A sum of squares for the ionic Hubbard model on an open chain of four sites

The operator cᵢσ removes an electron of spin σ, with nᵢσ = c†ᵢσcᵢσ and nᵢ = nᵢ↑ + nᵢ↓. Summing over both spins, over all sites and over the bonds 1–2, 2–3, 3–4, H = −Σ t(c†ᵢσcⱼσ + h.c.) + Σ U nᵢ↑nᵢ↓ + Σ ε nᵢ. There are N particles. Enclose the lowest eigenvalue E₀ for
  t = 1; U = 4; ε = 0 on sites 1, 4 and −1 elsewhere; N = 4

Bounds are rounded outwards (lower ones down, upper ones up). Unless stated otherwise, percentages come from the rounded numbers as printed.

The aim is to write the energy as a constant plus squares A†A, whose means cannot be negative. H is unchanged by complex conjugation, ↑ ↔ ↓ and the site permutation (1 4)(2 3). Average the ground state over the group that these generate, and write ≃ between operators that then have equal means. Then H ≃ −4n₂↑ − 8c†₁↑c₂↑ − 4c†₂↑c₃↑ + 8n₁↑n₁↓ + 8n₂↑n₂↓. Take
  A₁ = 4c₂↑ − 4c₃↑ + 6c₄↑ − 8n₃↓c₃↑ − 3n₄↓c₄↑
    A₁†A₁ = 16n₂↑ + 16n₃↑ + 36n₄↑ + 128n₃↑n₃↓ − 27n₄↑n₄↓ − (16c†₂↑c₃↑ − 24c†₂↑c₄↑ + 24c†₃↑c₄↑ + 32n₃↓c†₂↑c₃↑ + 48n₃↓c†₃↑c₄↑ + 12n₄↓c†₂↑c₄↑ − 12n₄↓c†₃↑c₄↑ − 24n₃↓n₄↓c†₃↑c₄↑ + h.c.) ≃ 36n₁↑ + 32n₂↑ − 48c†₁↑c₂↑ + 48c†₁↑c₃↑ − 32c†₂↑c₃↑ − 27n₁↑n₁↓ + 128n₂↑n₂↓ + 24n₁↑c†₁↓c₂↓ − 24n₁↑c†₁↓c₃↓ − 96n₂↑c†₁↓c₂↓ − 64n₂↑c†₂↓c₃↓ + 48n₁↑n₂↑c†₁↓c₂↓
  A₂ = 2c†₂↑ + 7c†₃↑ + 6c†₄↑ − 4n₃↓c†₃↑ − 3n₄↓c†₄↑
    A₂†A₂ = 89 − 4n₂↑ − 49n₃↑ − 40n₃↓ − 36n₄↑ − 27n₄↓ + 40n₃↑n₃↓ + 27n₄↑n₄↓ − (14c†₂↑c₃↑ + 12c†₂↑c₄↑ + 42c†₃↑c₄↑ − 8n₃↓c†₂↑c₃↑ − 24n₃↓c†₃↑c₄↑ − 6n₄↓c†₂↑c₄↑ − 21n₄↓c†₃↑c₄↑ + 12n₃↓n₄↓c†₃↑c₄↑ + h.c.) ≃ 89 − 63n₁↑ − 93n₂↑ − 84c†₁↑c₂↑ − 24c†₁↑c₃↑ − 28c†₂↑c₃↑ + 27n₁↑n₁↓ + 40n₂↑n₂↓ + 42n₁↑c†₁↓c₂↓ + 12n₁↑c†₁↓c₃↓ + 48n₂↑c†₁↓c₂↓ + 16n₂↑c†₂↓c₃↓ − 24n₁↑n₂↑c†₁↓c₂↓
  A₃ = n₂↑ − n₃↓ (a G condition, as squares of one-body operators are called)
    A₃² = n₂↑ + n₃↓ − 2n₂↑n₃↓ ≃ 2n₂↑ − 2n₂↑n₃↓
  A₄ = n₁↑ − 3c†₁↑c₂↑ + 9n₁↑n₁↓
    A₄†A₄ = n₁↑ + 9n₂↑ + 99n₁↑n₁↓ − 9n₁↑n₂↑ − (3c†₁↑c₂↑ + 27n₁↓c†₁↑c₂↑ + h.c.) ≃ n₁↑ + 9n₂↑ − 6c†₁↑c₂↑ + 99n₁↑n₁↓ − 9n₁↑n₂↑ − 54n₁↑c†₁↓c₂↓
  A₅ = c†₂↓c†₃↑ − 2c†₃↑c†₃↓ (a Q condition, as squares of pairs c†c† are called)
    A₅†A₅ = 5 − n₂↓ − 5n₃↑ − 4n₃↓ + n₂↓n₃↑ + 4n₃↑n₃↓ − (2c†₂↓c₃↓ − 2n₃↑c†₂↓c₃↓ + h.c.) ≃ 5 − 10n₂↑ − 4c†₂↑c₃↑ + 4n₂↑n₂↓ + n₂↑n₃↓ + 4n₂↑c†₂↓c₃↓
  (Σn − 4) ≃ −4 + 4n₁↑ + 4n₂↑, whose mean is 0
Let W = A₁†A₁ + 2A₂†A₂ + 4A₃² + 2A₄†A₄ + 8A₅†A₅ + 22(Σn − 4), and compare it with the energy term by term:
operator | coefficient in W | in 30H
c†₁↑c₂↑ | −48 + 2·(−84) + 2·(−6) = −228 | −240
c†₂↑c₃↑ | −32 + 2·(−28) + 8·(−4) = −120 | −120
n₁↑n₁↓ | −27 + 2·27 + 2·99 = 225 | 240
n₂↑n₂↓ | 128 + 2·40 + 8·4 = 240 | 240
n₂↑ | 32 + 2·(−93) + 4·2 + 2·9 + 8·(−10) + 22·4 = −120 | −120
c†₁↑c₃↑ | 48 + 2·(−24) = 0 | 0
n₂↑c†₂↓c₃↓ | −64 + 2·16 + 8·4 = 0 | 0
n₁↑c†₁↓c₃↓ | −24 + 2·12 = 0 | 0
n₁↑c†₁↓c₂↓ | 24 + 2·42 + 2·(−54) = 0 | 0
n₁↑ | 36 + 2·(−63) + 2 + 22·4 = 0 | 0
n₂↑c†₁↓c₂↓ | −96 + 2·48 = 0 | 0
n₁↑n₂↑c†₁↓c₂↓ | 48 + 2·(−24) = 0 | 0
n₂↑n₃↓ | 4·(−2) + 8 = 0 | 0
n₁↑n₂↑ | 2·(−9) = −18 | 0
1 | 2·89 + 8·5 + 22·(−4) = 130 | 0
So 30H ≃ W − 130 − 12c†₁↑c₂↑ + 15n₁↑n₁↓ + 18n₁↑n₂↑. As ⟨W⟩ ≥ 0 and products of n's have means in [0, 1] and the other terms in [−½, ½], E₀ ≥ (−130 − 6)/30 = −68/15 ≥ −4.5334.

For an upper bound, take the product (unnormalized; a ket lists its sites' occupations 0, ↑, ↓ or 2, and its own creation operators stand in the order of those sites, ↑ before ↓):
  2|20⟩ + 6|↑↓⟩ − 6|↓↑⟩ + 3|02⟩ on sites 1 and 2, with ⟨c†₁↑c₂↑⟩ = ⟨c†₁↓c₂↓⟩ = 6/17, ⟨n₁↑n₁↓⟩ = 4/85, ⟨n₂↑n₂↓⟩ = 9/85, ⟨n₂↑⟩ = ⟨n₂↓⟩ = 9/17
  3|20⟩ + 6|↑↓⟩ − 6|↓↑⟩ + 2|02⟩ on sites 3 and 4, with ⟨c†₃↑c₄↑⟩ = ⟨c†₃↓c₄↓⟩ = 6/17, ⟨n₃↑n₃↓⟩ = 9/85, ⟨n₄↑n₄↓⟩ = 4/85, ⟨n₃↑⟩ = ⟨n₃↓⟩ = 9/17
The blocks are created one after another. Between two of them, hopping has mean 0, and densities are independent. This gives −8·(6/17) = −48/17 from the hopping, 8·(4/85) + 8·(9/85) = 104/85 from the interaction and −4·(9/17) = −36/17 from the site terms. So ⟨H⟩ = −316/85 ≤ −3.7176.

Hence −4.5334 ≤ E₀ ≤ −3.7176, a gap of 29% of the energy that the trial state gains by hopping (2.824). Numerically (uncertified) E₀ ≈ −4.0151, so the lower bound has 64% of the slack. Of the unrounded lower bound's slack in the ground state, in shares rounded to add up, the squares in turn hold 40%, 8%, 11%, 7%, 13%, and the leftover terms 21%.